A four-state model of the dipole moment μ_z of SbN, bounded by hand

SbN has a bond of 1.82 Å, with z pointing from Sb to N. Take the Coulomb Hamiltonian Ĥ of 8 electrons (22 more are frozen) in 7 orbitals: 6σ² 7σ² 3π⁴ of Hartree–Fock (RHF) in def2-TZVP (whose core potential replaces a further 28 electrons, not counted in the labels), and the span of their 3 most occupied MP2 natural virtuals. A is the dipole moment μ_z, Σqz over all charges q, about the centre of nuclear charge (in D).

Keep only the RHF determinant Φ and the normalized parts 3π² → 4π² of ĤΦ, 3π → 4π of AΦ and 7σ 3π → 4π 8σ of ĤΦ. In that order, rounding defines a finite model. With rows separated by semicolons, the energy above Φ's, in 0.01 Eh, is
H = [0, 29, 0, 26; 29, 85, 0, 30; 0, 0, 54, 0; 26, 30, 0, 117],
and A = −4.452 + 0.1B, with
B = [0, 0, 78, 0; 0, 33, 94, 0; 78, 94, 17, 48; 0, 0, 48, 27].
Enclose ⟨B⟩ in the lowest eigenvector ψ of H, whose eigenvalue is E₀. Bounds are rounded outwards.

The bounds on s² and 2sΔ, and the second proof's energy U, are rounded up before they are used. Widths and the percentage come from the printed numbers.

Without its first row and column, H has Gershgorin discs that start at 85 − 30 = 55, 54 and 117 − 30 = 87. By interlacing, its second eigenvalue is at least β = 54. The discs of B give −203 ≤ B ≤ 237. A trial vector with mean energy U and variance σ² is within an angle of ψ whose sine s obeys s² ≤ σ²/(σ² + (β − U)²). If B has mean b and variance Δ² in it, splitting ψ along and across it gives b − 2sΔ − s²(b + 203) ≤ ⟨B⟩ ≤ b + 2sΔ + s²(237 − b).

Φ itself has U = b = 0, σ² = 29² + 26² = 1517 and Δ² = 78² = 6084. So s² ≤ 1517/(1517 + 54²) ≈ 0.343, 2sΔ ≤ 91.4, and ⟨B⟩ lies in [−162, 173].

First-order perturbation theory gives (1, −29/85, 0/54, −26/117), and 20 times that rounds to v = (20, −7, 0, −4). Then v·v = 465, Hv = (−307, −135, 0, −158) and Bv = (0, −231, 710, −108), so U = −4563/465 ≈ −9.8129, σ² = 137438/465 − U² ≈ 199.27, b = 2049/465 ≈ 4.406 and Δ² = 569125/465 − b² ≈ 1205. So s² ≤ 199.27/(199.27 + 63.813²) ≈ 0.0467, 2sΔ ≤ 15.1, and ⟨B⟩ lies in [−21, 31].

Correcting each entry but the first by its residual over H_ii − U gives (20, −7 + 203.7/94.8, 0/63.8, −4 + 197.3/126.8), and 5 times that rounds to v = (100, −24, 0, −12). Then v·v = 10720, Hv = (−1008, 500, 0, 476) and Bv = (0, −792, 4968, −324), so U = −118512/10720 ≈ −11.0552, σ² = 1492640/10720 − U² ≈ 17.021, b = 22896/10720 ≈ 2.136 and Δ² = 25413264/10720 − b² ≈ 2366. So s² ≤ 17.021/(17.021 + 65.055²) ≈ 0.00401, 2sΔ ≤ 6.17, and ⟨B⟩ lies in [−5, 10].

A second proof needs no gap. If H + λB − L is positive, its mean in ψ gives λ⟨B⟩ ≥ L − E₀ ≥ L − U, with U = −11.055 from the last v. Each L is just under the lowest eigenvalue of H + λB, found numerically, at the best of 12 round λ of each sign. For λ = 0.05 and L = −11.12 that matrix is [11.12, 29, 3.9, 26; 29, 97.77, 4.7, 30; 3.9, 4.7, 65.97, 2.4; 26, 30, 2.4, 129.47]. Eliminating from the last row up, exactly but shown rounded, leaves [5.8987, 22.9754, 3.418; 22.9754, 90.8186, 4.1439; 3.418, 4.1439, 65.9255], then [5.7215, 22.7606; 22.7606, 90.5581], and finally 5.7215 − 22.7606²/90.5581 ≈ 0.0009. All pivots are positive, so ⟨B⟩ ≥ (−11.12 + 11.055)/0.05 = −1.3.

For λ = −0.05 and L = −11.37 that matrix is [11.37, 29, −3.9, 26; 29, 94.72, −4.7, 30; −3.9, −4.7, 64.52, −2.4; 26, 30, −2.4, 127.02]. Eliminating from the last row up, exactly but shown rounded, leaves [6.048, 22.8592, −3.4087; 22.8592, 87.6345, −4.1332; −3.4087, −4.1332, 64.4747], then [5.8678, 22.6407; 22.6407, 87.3695], and finally 5.8678 − 22.6407²/87.3695 ≈ 0.0007. All pivots are positive, so ⟨B⟩ ≤ (−11.37 + 11.055)/(−0.05) = 6.3.

The second proof's interval is 2.0 times narrower than the first proof's best. Together they put ⟨B⟩ in [−1.3, 6.3], and this model's ⟨A⟩ in [−4.582, −3.822] D. Diagonalization (uncertified) gives E₀ = −11.165, a second eigenvalue of 54.0 against β = 54, and ⟨B⟩ = 2.513, of whose size the width is 302%. With all ¹A₁ states of these orbitals, ⟨A⟩ would be −4.07; the bounds cover neither the truncation nor the rounding.